A sum of squares for spinless fermions on an open chain of four sites

The c are fermion operators, and n = c†c. There are N particles. Enclose the lowest eigenvalue E₀ of
  (a) H = 4n₁n₂ − 2n₂n₃ + 4n₃n₄ − (2c†₁c₂ + c†₂c₃ + 2c†₃c₄ + h.c.); N = 2
  (b) H = n₁n₂ + 4n₂n₃ + n₃n₄ − (c†₁c₂ + c†₂c₃ + c†₃c₄ + h.c.); N = 2

Bounds are rounded outwards (lower ones down, upper ones up). Unless stated otherwise, percentages come from the rounded numbers as printed.

(a) The aim is to write the energy as a constant plus squares A†A, whose means cannot be negative. H is unchanged by complex conjugation and the site permutation (1 4)(2 3). Average the ground state over the group that these generate, and write ≃ between operators that then have equal means. Then H ≃ −8c†₁c₂ − 2c†₂c₃ + 8n₁n₂ − 2n₂n₃. Take
  A₁ = c₂ − 6c₃ + 8c₄ − n₁c₂ + n₂c₃
    A₁†A₁ = n₂ + 36n₃ + 64n₄ − n₁n₂ − 11n₂n₃ − (6c†₂c₃ − 8c†₂c₄ + 48c†₃c₄ − 6n₁c†₂c₃ + 8n₁c†₂c₄ − 8n₂c†₃c₄ + h.c.) ≃ 64n₁ + 37n₂ − 96c†₁c₂ + 16c†₁c₃ − 12c†₂c₃ − n₁n₂ − 11n₂n₃ + 12n₁c†₂c₃ − 16n₁c†₂c₄ + 16n₃c†₁c₂
  A₂ = 4c†₁ + 3c†₂ + 2c†₃ + 2n₃c†₂ − 2n₄c†₃
    A₂†A₂ = 29 − 16n₁ − 9n₂ + 12n₃ − 4n₄ − 16n₂n₃ + 4n₃n₄ − (12c†₁c₂ + 8c†₁c₃ + 10c†₂c₃ + 8n₃c†₁c₂ − 8n₄c†₁c₃ − 10n₄c†₂c₃ + h.c.) ≃ 29 − 20n₁ + 3n₂ − 24c†₁c₂ − 16c†₁c₃ − 20c†₂c₃ + 4n₁n₂ − 16n₂n₃ + 20n₁c†₂c₃ + 16n₁c†₂c₄ − 16n₃c†₁c₂
  A₃ = c†₃c₂ − 4n₃n₄
    A₃†A₃ = n₂ − n₂n₃ + 16n₃n₄ − (4n₄c†₂c₃ + h.c.) ≃ n₂ + 16n₁n₂ − n₂n₃ − 8n₁c†₂c₃
  (Σn − 2) ≃ −2 + 2n₁ + 2n₂, whose mean is 0
Let W = A₁†A₁ + A₂†A₂ + 4A₃†A₃ − 22(Σn − 2), and compare it with the energy term by term:
operator | coefficient in W | in 16H
c†₁c₂ | −96 − 24 = −120 | −128
c†₂c₃ | −12 − 20 = −32 | −32
n₁n₂ | −1 + 4 + 4·16 = 67 | 128
n₂n₃ | −11 − 16 + 4·(−1) = −31 | −32
n₂ | 37 + 3 + 4 − 22·2 = 0 | 0
n₁c†₂c₃ | 12 + 20 + 4·(−8) = 0 | 0
n₁ | 64 − 20 − 22·2 = 0 | 0
c†₁c₃ | 16 − 16 = 0 | 0
n₁c†₂c₄ | −16 + 16 = 0 | 0
n₃c†₁c₂ | 16 − 16 = 0 | 0
1 | 29 − 22·(−2) = 73 | 0
So 16H ≃ W − 73 − 8c†₁c₂ + 61n₁n₂ − n₂n₃. As ⟨W⟩ ≥ 0 and products of n's have means in [0, 1] and the other terms in [−½, ½], E₀ ≥ (−73 − 4 − 1)/16 = −39/8 = −4.875.

For an upper bound, take the state (unnormalized; a ket lists its sites' occupations, and its own creation operators stand in the order of those sites):
  |1100⟩ + 5|1010⟩ + 4|1001⟩ + 7|0110⟩ + 5|0101⟩ + |0011⟩ on sites 1, 2, 3 and 4, with ⟨c†₁c₂⟩ = ⟨c†₃c₄⟩ = 55/117, ⟨c†₂c₃⟩ = 10/117, ⟨n₁n₂⟩ = ⟨n₃n₄⟩ = 1/117, ⟨n₂n₃⟩ = 49/117
This gives −8·(55/117) − 2·(10/117) = −460/117 from the hopping and 8·(1/117) − 2·(49/117) = −10/13 from the interaction. So ⟨H⟩ = −550/117 ≤ −4.7008.

Hence −4.875 ≤ E₀ ≤ −4.7008, a gap of 4.4% of the energy that the trial state gains by hopping (3.932). Numerically (uncertified) E₀ ≈ −4.7326, so the lower bound has 82% of the slack. Of the unrounded lower bound's slack in the ground state, in shares rounded to add up, the squares in turn hold 13%, 35%, 11%, and the leftover terms 41%.

(b) Average as before. Then H ≃ −4c†₁c₂ − 2c†₂c₃ + 2n₁n₂ + 4n₂n₃. Take
  A₁ = 3c†₂ + 3n₁c†₂ + 6n₂c†₁ − 4n₃c†₂
    A₁†A₁ = 9 + 27n₁ + 27n₂ − 8n₃ − 63n₁n₂ − 24n₁n₃ + 8n₂n₃ + 24n₁n₂n₃ − (36c†₁c₂ − 24n₃c†₁c₂ + h.c.) ≃ 9 + 27n₁ + 19n₂ − 72c†₁c₂ − 63n₁n₂ − 24n₁n₃ + 8n₂n₃ + 48n₃c†₁c₂ + 24n₁n₂n₃
  A₂ = n₃ + c†₃c₂ − c†₃c₄ + 2n₂n₃ − 3n₃n₄
    A₂†A₂ = n₂ + n₃ + n₄ + 7n₂n₃ + 2n₃n₄ − 12n₂n₃n₄ + (c†₂c₃ − c†₂c₄ − c†₃c₄ − 2n₂c†₃c₄ + n₃c†₂c₄ − 3n₄c†₂c₃ + h.c.) ≃ n₁ + 2n₂ − 2c†₁c₂ − 2c†₁c₃ + 2c†₂c₃ + 2n₁n₂ + 7n₂n₃ − 6n₁c†₂c₃ + 2n₂c†₁c₃ − 4n₃c†₁c₂ − 12n₁n₂n₃
  A₃ = 11c†₁c†₂ + 6c†₁c†₃ + 2c†₂c†₃ (a Q condition, as squares of pairs c†c† are called)
    A₃†A₃ = 161 − 157n₁ − 125n₂ − 40n₃ + 121n₁n₂ + 36n₁n₃ + 4n₂n₃ − (12c†₁c₂ − 22c†₁c₃ + 66c†₂c₃ − 66n₁c†₂c₃ + 22n₂c†₁c₃ − 12n₃c†₁c₂ + h.c.) ≃ 161 − 157n₁ − 165n₂ − 24c†₁c₂ + 44c†₁c₃ − 132c†₂c₃ + 121n₁n₂ + 36n₁n₃ + 4n₂n₃ + 132n₁c†₂c₃ − 44n₂c†₁c₃ + 24n₃c†₁c₂
  (Σn − 2) ≃ −2 + 2n₁ + 2n₂, whose mean is 0
Let W = 3A₁†A₁ + 44A₂†A₂ + 2A₃†A₃ + 93(Σn − 2):
operator | in W | in 90H
c†₁c₂ | 3·(−72) + 44·(−2) + 2·(−24) = −352 | −360
c†₂c₃ | 44·2 + 2·(−132) = −176 | −180
n₁n₂ | 3·(−63) + 44·2 + 2·121 = 141 | 180
n₂n₃ | 3·8 + 44·7 + 2·4 = 340 | 360
n₂ | 3·19 + 44·2 + 2·(−165) + 93·2 = 1 | 0
n₁ | 3·27 + 44 + 2·(−157) + 93·2 = −3 | 0
n₃c†₁c₂ | 3·48 + 44·(−4) + 2·24 = 16 | 0
n₁n₃ | 3·(−24) + 2·36 = 0 | 0
n₁n₂n₃ | 3·24 + 44·(−12) = −456 | 0
c†₁c₃ | 44·(−2) + 2·44 = 0 | 0
n₂c†₁c₃ | 44·2 + 2·(−44) = 0 | 0
n₁c†₂c₃ | 44·(−6) + 2·132 = 0 | 0
1 | 3·9 + 2·161 + 93·(−2) = 163 | 0
So 90H ≃ W − 163 + 3n₁ − n₂ − 8c†₁c₂ − 4c†₂c₃ + 39n₁n₂ + 20n₂n₃ − 16n₃c†₁c₂ + 456n₁n₂n₃. Thus E₀ ≥ (−163 − 1 − 4 − 2 − 8)/90 = −89/45 ≥ −1.9778.

For an upper bound, take the state:
  |1100⟩ + 3|1010⟩ + 3|1001⟩ + |0110⟩ + 3|0101⟩ + |0011⟩ on sites 1, 2, 3 and 4, with ⟨c†₁c₂⟩ = ⟨c†₃c₄⟩ = 2/5, ⟨c†₂c₃⟩ = 1/5, ⟨n₁n₂⟩ = ⟨n₂n₃⟩ = ⟨n₃n₄⟩ = 1/30
This gives −4·(2/5) − 2·(1/5) = −2 from the hopping and 6·(1/30) = 1/5 from the interaction. So ⟨H⟩ = −9/5 = −1.8.

Hence −1.9778 ≤ E₀ ≤ −1.8, a gap of 8.9% of the energy that the trial state gains by hopping (2). Numerically E₀ ≈ −1.8073, so the lower bound has 96% of the slack. The squares hold 3%, 12%, under 1%, and the leftover terms 85%.